Density-matrix bounds for HCSi⁻ as Si–C–H bends, (4e, 4o)

The model geometry is linear, with these bond lengths in Å: Si–C 1.64; C–H 1.09. From there the angle Si–C–H is set to θ = 90°, 105°, 120°, 135°, 150°, 165° and 180°. At each point H is the Coulomb Hamiltonian of 4 electrons in the 4 natural orbitals of a ¹A′ CASSCF/cc-pVDZ solution, with 9 inner orbitals (8 a′, 1 a″) kept full. This finite model is defined by its integrals in double precision, and its lower bounds say nothing about the continuum.

Orbitals at 165° (Cs labels; main atomic weights):
1 (a″): π(Si–C); C 2p 55%, Si 3p 44%
2 (a′): in-plane π(Si–C); C 2p 54%, Si 3p 42%
3 (a′): in-plane π*(Si–C); Si 3p 55%, C 2p 42%
4 (a″): π*(Si–C); Si 3p 54%, C 2p 45%

E(θ) is H's lowest singlet eigenvalue, in millihartree (mEh) from −327.268 hartree. The correlation energy will mean its depth below the restricted Hartree–Fock solution of H that is reached from Φ, the closed-shell determinant of these orbitals with most weight in that state. How do the lower bounds hold up along this path, and do MP2 or coupled cluster fall below them?

Energy bounds are rounded outwards (lower ones down, upper ones up), and MP2, CCSD and CCSD(T) energies towards E. The bounds' gaps, and the percentages that follow, come from the printed numbers.

⟨H⟩ is linear in the one- and two-electron density matrices (the moments), so its minimum under conditions that every state obeys is a lower bound, here certified in interval arithmetic. The minimizing moments are called the optimum. With annihilators a, occupations n = a†a and their total N, ⟨B†B⟩ ≥ 0 for any linear combination B of monomials aa (D), a†a† (Q) or a†a (G). For aaa (T1) or a†aa (T2), the three-electron terms cancel in ⟨B†B + BB†⟩ ≥ 0. The moments are spin-invariant, and obey the sum rules ⟨X(N − 4)⟩ = ⟨XS_z⟩ = 0 for X = 1 or a†a.

Full CI gives the trial state Ψ (¹A′), which is numerically exact, so the gaps below are the lower bounds' own slack.
θ | natural occupations | weight of Φ | correlation energy | E ≤
90° | 1.92 1.92 0.09 0.07 | 0.92 | 57.1 | −10.964
105° | 1.91 1.90 0.10 0.09 | 0.91 | 65.2 | −28.487
120° | 1.91 1.89 0.11 0.09 | 0.90 | 68.9 | −43.566
135° | 1.91 1.89 0.11 0.09 | 0.90 | 69.3 | −54.846
150° | 1.91 1.90 0.10 0.09 | 0.91 | 67.8 | −62.321
165° | 1.91 1.91 0.09 0.09 | 0.91 | 66.0 | −66.339
180° | 1.91 1.91 0.09 0.09 | 0.91 | 65.0 | −67.503

Lower bounds, with each gap as a share of the correlation energy:
θ | DQ | DQG | DQG+T1 | DQG+T1+T2
90° | −168.1 (275%) | −14.09 (5.5%) | −12.242 (2.2%) | −11.341 (0.66%)
105° | −203.8 (269%) | −32.00 (5.4%) | −30.029 (2.4%) | −29.079 (0.91%)
120° | −223.9 (262%) | −46.97 (4.9%) | −45.199 (2.4%) | −44.275 (1.0%)
135° | −235.5 (261%) | −57.98 (4.5%) | −56.525 (2.4%) | −55.623 (1.1%)
150° | −241.4 (264%) | −65.20 (4.2%) | −64.042 (2.5%) | −63.132 (1.2%)
165° | −243.8 (269%) | −69.06 (4.1%) | −68.113 (2.7%) | −67.160 (1.2%)
180° | −244.7 (273%) | −70.18 (4.1%) | −69.318 (2.8%) | −68.327 (1.3%)
mean seconds | 0.01 | 0.02 | 0.02 | 0.04

Next is the DQG optimum, uncertified. An eigenvalue is the least value of a condition's mean square over B with coefficients of norm 1 (– if above −10⁻⁵).
θ | DQG gap | largest difference from Ψ's occupations | T1 eigenvalue | T2 eigenvalue | gap closed by T1
90° | 3.126 | 0.013 | −0.013 | −0.019 | 59%
105° | 3.513 | 0.013 | −0.012 | −0.018 | 56%
120° | 3.404 | 0.012 | −0.010 | −0.015 | 52%
135° | 3.134 | 0.011 | −0.0071 | −0.011 | 46%
150° | 2.879 | 0.010 | −0.0042 | −0.0073 | 40%
165° | 2.721 | 0.0091 | −0.0028 | −0.0052 | 35%
180° | 2.677 | 0.0087 | −0.0026 | −0.0048 | 32%

At 90°, Ψ has the leading weights |2200⟩ 0.922, |1111⟩ 0.026, |2020⟩ 0.025 (digits are occupations of that point's natural orbitals, in order). The DQG optimum violates T1, for example on orbitals 1 [mixed], 2 [π(Si–C)], 3 [π*(Si–C)] and 4 [in-plane π*(Si–C)]. Take B₁ = a₄↓a₄↑a₂↑ and B₂ = a₄↑a₃↑a₁↓ (braces are anticommutators).
rounded mean of | Ψ | DQG
{B₁†, B₁} = n₂↑n₄↑n₄↓ + (1−n₂↑)(1−n₄↑)(1−n₄↓) = 1 − n₂↑ − n₄↑ − n₄↓ + n₂↑n₄↑ + n₂↑n₄↓ + n₄↑n₄↓ | 0.046 | 0.051
{B₂†, B₂} = n₁↓n₃↑n₄↑ + (1−n₁↓)(1−n₃↑)(1−n₄↑) | 0.005 | 0.001
{B₁†, B₂} = −[n₄↑ + (1−n₄↑)]a†₂↑a†₄↓a₃↑a₁↓ = −a†₂↑a†₄↓a₃↑a₁↓ | −0.015 | −0.020
In the last column the cross term's size exceeds the Cauchy–Schwarz limit √(0.051×0.001) = 0.007. For B = B₁ + 2B₂, ⟨B†B + BB†⟩ = 0.051 + 4×0.001 − 4×0.020 = −0.025, against 0.006 in Ψ. Alone, this 2×2 block gives E ≥ −13.07, closing 33% of the gap.

At 105°, where the DQG gap is largest in mEh, Ψ has the leading weights |2200⟩ 0.907, |2020⟩ 0.031, |1111⟩ 0.030. The DQG optimum violates T1, for example on orbitals 1 [π(Si–C)], 2 [in-plane π(Si–C)], 3 [in-plane π*(Si–C)] and 4 [π*(Si–C)]. Take B₁ = a₃↓a₂↑a₁↑ and B₂ = a₄↑a₁↓a₁↑.
rounded mean of | Ψ | DQG
{B₁†, B₁} = n₁↑n₂↑n₃↓ + (1−n₁↑)(1−n₂↑)(1−n₃↓) = 1 − n₁↑ − n₂↑ − n₃↓ + n₁↑n₂↑ + n₁↑n₃↓ + n₂↑n₃↓ | 0.004 | 0.003
{B₂†, B₂} = n₁↑n₁↓n₄↑ + (1−n₁↑)(1−n₁↓)(1−n₄↑) | 0.003 | −0.002
{B₁†, B₂} = [n₁↑ + (1−n₁↑)]a†₂↑a†₃↓a₄↑a₁↓ = a†₂↑a†₃↓a₄↑a₁↓ | 0.003 | 0.006
The last column's −0.002 for B₂ is already impossible, and the cross term makes it worse. For B = B₁ − B₂, ⟨B†B + BB†⟩ = 0.003 − 0.002 − 2×0.006 = −0.011, against 0.001 in Ψ. Alone, this 2×2 block gives E ≥ −31.52, closing 14% of the gap.

At 165°, Ψ has the leading weights |2200⟩ 0.913, |1111⟩ 0.029, |2020⟩ 0.027. The DQG optimum violates T1, for example on orbitals 2 [in-plane π(Si–C)], 3 [in-plane π*(Si–C)] and 4 [π*(Si–C)]. Take B₁ = a₄↑a₃↑a₂↓ and B₂ = a₄↓a₃↑a₂↑.
rounded mean of | Ψ | DQG
{B₁†, B₁} = n₂↓n₃↑n₄↑ + (1−n₂↓)(1−n₃↑)(1−n₄↑) = 1 − n₂↓ − n₃↑ − n₄↑ + n₂↓n₃↑ + n₂↓n₄↑ + n₃↑n₄↑ | 0.0061 | 0.0052
{B₂†, B₂} = n₂↑n₃↑n₄↓ + (1−n₂↑)(1−n₃↑)(1−n₄↓) | 0.0036 | 0.0042
{B₁†, B₂} = [n₃↑ + (1−n₃↑)]a†₂↓a†₄↑a₄↓a₂↑ = a†₂↓a†₄↑a₄↓a₂↑ | 0.0047 | 0.0066
For B = B₁ − B₂, the last column gives ⟨B†B + BB†⟩ = 0.0052 + 0.0042 − 2×0.0066 = −0.0038, against 0.0003 in Ψ. Alone, this 2×2 block gives E ≥ −69.00, closing 2.2% of the gap.

MP2, CCSD (iterated from the CISD amplitudes) and CCSD(T) are floating-point values for the same H, on the restricted Hartree–Fock solution that Φ relaxes to.
θ | HOMO–LUMO gap (hartree) | MP2 | CCSD | CCSD(T)
90° | 0.48 | 6.1 | −9.35 | −10.27
105° | 0.44 | −10.0 | −26.62 | −27.64
120° | 0.44 | −26.5 | −42.00 | −42.62
135° | 0.45 | −39.8 | −53.59 | −53.84
150° | 0.46 | −48.9 | −61.23 | −61.29
165° | 0.48 | −54.0 | −65.29 | −65.30
180° | 0.48 | −55.6 | −66.45 | −66.45
All the values shown lie above the upper bounds, and so above E.

One point's lower bound and another's upper bound enclose E(90°) − E(180°), which the trial energies put at 56.539.
conditions | at least | at most | width over that
DQG | −14.09 − (−67.503) = 53.413 | −10.964 − (−70.18) = 59.216 | 10%
DQG+T1 | −12.242 − (−67.503) = 55.261 | −10.964 − (−69.318) = 58.354 | 5.5%
DQG+T1+T2 | −11.341 − (−67.503) = 56.162 | −10.964 − (−68.327) = 57.363 | 2.1%
DQG+T1+T2 proves that 180° is the lowest of these points in this orbital space, whereas DQG+T1 cannot rule out 165°.